Contact forces on a line: energy bounds for AAB, ABB and AABB with masses 1 : 1

Particles on a continuous line, at zero total momentum, have H = Σpᵢ²/2mᵢ − Σgᵢⱼ δ(xᵢ − xⱼ), with ħ = 1, masses m_A = 1 and m_B = 1, and couplings g_AA = 1, g_AB = 2 and g_BB = 2. Like particles are bosons. Bound the bottom E of the spectrum of AAB, ABB and AABB, and test its stability.

Bounds given as decimals are rounded outwards (lower ones down, upper ones up), and decimal values of ε down. Percentages come from the printed numbers.

Pairs. If the kinetic energy is shared out as Σaᵢⱼpᵢⱼ², with pᵢⱼ conjugate to xᵢ − xⱼ, each attractive pair contributes at least −g²/4a. With μ the reduced mass, the naive a = 1/[2μ(N − 1)], for N particles, drops the pairs' overall motion, and Hall and Post's a = (mᵢ + mⱼ)/(2μΣm) does not. Their optimized version also mixes spectators' momenta into each pᵢⱼ (particles are numbered alphabetically). Percentages are gaps to the best upper bound, relative to its size.
For AAB, the attractive pairs AA and AB get a = (1/2, 1/2) and E ≥ −1/2 + 2 × (−2) = −9/2 (57%), or a = (2/3, 2/3) and E ≥ −3/8 + 2 × (−3/2) = −27/8 (18%). With p₁₂ = (p₁ − p₂)/2 and p₁₃ = (p₁ − p₃)/2 − (1/9)p₂, the shares can be a = (0.4192, 0.7776), rounded down, and E ≥ −3.169 (11%).
For ABB, the attractive pairs AB and BB get a = (1/2, 1/2) and E ≥ 2 × (−2) − 2 = −6 (50%), or a = (2/3, 2/3) and E ≥ 2 × (−3/2) − 3/2 = −9/2 (13%). Optimizing gained nothing.
For AABB, the attractive pairs AA, AB and BB get a = (1/3, 1/3, 1/3) and E ≥ −3/4 + 4 × (−3) − 3 = −63/4 (85%), or a = (1/2, 1/2, 1/2) and E ≥ −1/2 + 4 × (−2) − 2 = −21/2 (23%). With p₁₂ = (p₁ − p₂)/2, p₁₃ = (p₁ − p₃)/2 − (1/14)p₂ − (1/28)p₄ and p₃₄ = (p₃ − p₄)/2, the shares can be a = (0.2976, 0.5377, 0.5363), rounded down, and E ≥ −10.144 (19%).

Orderings. Cut space into the orderings of the particles, and split each contact's g into shares y and y′ for the two orderings that meet there. In one ordering, give the particles numbers u that step up by y from left to right. Completing the squares |∂ᵢΨ + 2mᵢuᵢΨ|², with Σmu shifted to 0, absorbs those shares and leaves the energy ε = −2[Σmu² − (Σmu)²/Σm], so E ≥ min ε. One choice is y = g/2. Another is Barta's, 2mᵢuᵢ = −∂ᵢ ln ψ for ψ = exp(−Σκᵢⱼ|xᵢ − xⱼ|) with κ = μg, and then ε is ψ's local energy. Mirror images are counted together.
For AAB, κ = 1/2 (AA) and 1 (AB).
ordering | ε for y = g/2 | 2mu from ψ | its ε
AAB | −7/3 | −3/2, −1/2, 2 | −13/4
ABA | −4 | −3/2, 0, 3/2 | −9/4
Halving is limited by ABA, where u = (0, 1, 2) and E ≥ −2[5 − 3²/3] = −4 (40%). Barta's choice is limited by AAB, and gives E ≥ −13/4 (14%).
For ABB, κ = 1 (AB) and 1 (BB).
ordering | ε for y = g/2 | 2mu from ψ | its ε
ABB | −4 | −2, 0, 2 | −4
BAB | −4 | −2, 0, 2 | −4
The local energy is the same in every ordering, so ψ is the exact ground state.
For AABB, κ = 1/2 (AA), 1 (AB) and 1 (BB).
ordering | ε for y = g/2 | 2mu from ψ | its ε
AABB | −59/8 | −5/2, −3/2, 1, 3 | −37/4
ABAB | −10 | −5/2, −1, 1/2, 3 | −33/4
ABBA | −10 | −5/2, −1, 1, 5/2 | −29/4
BAAB | −13/2 | −3, −1/2, 1/2, 3 | −37/4
Halving is limited by ABAB, where u = (0, 1, 2, 3) and E ≥ −2[14 − 6²/4] = −10 (18%). Barta's choice is limited by AABB, and gives E ≥ −37/4 (8.7%).

Best shares. Maximizing min ε, with y + y′ ≥ g at each contact, is a convex problem, whose solution is rounded here. The last column compares its multipliers with the orderings' probabilities in the best one-term trial state, each rounded so that they add up to 1. For AAB:
ordering | y | ε | probability
AAB | 0.5, 1.153 | −2.875 | 0.644 / 0.627
ABA | 0.847, 0.847 | −2.870 | 0.356 / 0.373
So E ≥ −2.875, and with six decimals in y, E ≥ −2.873 (0.42%, 0.05 s).
For AABB:
ordering | y | ε | probability
AABB | 0.5, 1.156, 1 | −8.516 | 0.323 / 0.315
ABAB | 0.812, 0.844, 1.129 | −8.519 | 0.340 / 0.342
ABBA | 0.871, 1, 0.871 | −8.519 | 0.182 / 0.190
BAAB | 1.188, 0.5, 1.188 | −8.522 | 0.155 / 0.153
So E ≥ −8.522, and with six decimals in y, E ≥ −8.519 (0.15%, 0.02 s).

Upper bounds. The state exp(−Σ c × gap between neighbours) is continuous if each rate c depends only on the two groups that the gap separates, and an ordering then has weight Π1/c, as does its mirror image.
For AAB, ψ has c = 3/2 (A|AB) and 2 (B|AA), and the weighted mean of its ε gives E ≤ −57/20. Rates (1.6, 1.9) give −2.854, and a sum of six such terms gives −2.861 (0.2 s).
For AABB, ψ has c = 5/2 (A|ABB), 3 (B|AAB), 4 (AA|BB) and 7/2 (AB|AB), and the weighted mean of its ε gives E ≤ −8.489. Rates (2.6, 2.9, 3.9, 3.6) give −8.498, and a sum of six such terms gives −8.506 (0.5 s).

Result. The same method bounds the fragments, whose energies are the break-up thresholds. For AAB, −2.873 ≤ E ≤ −2.861. The thresholds obey E(AB) ≥ −1 and E(AA) ≥ −1/4, so AAB is stable by at least 1.8. For ABB, E = −4. The thresholds obey E(AB) ≥ −1 and E(BB) ≥ −1, so ABB is stable by at least 3.0. For AABB, −8.519 ≤ E ≤ −8.506. The thresholds obey E(ABB) ≥ −4.000, E(AAB) ≥ −2.873, E(AB) + E(AB) ≥ −2.000 and E(BB) + E(AA) ≥ −1.250, so AABB is stable by at least 4.5.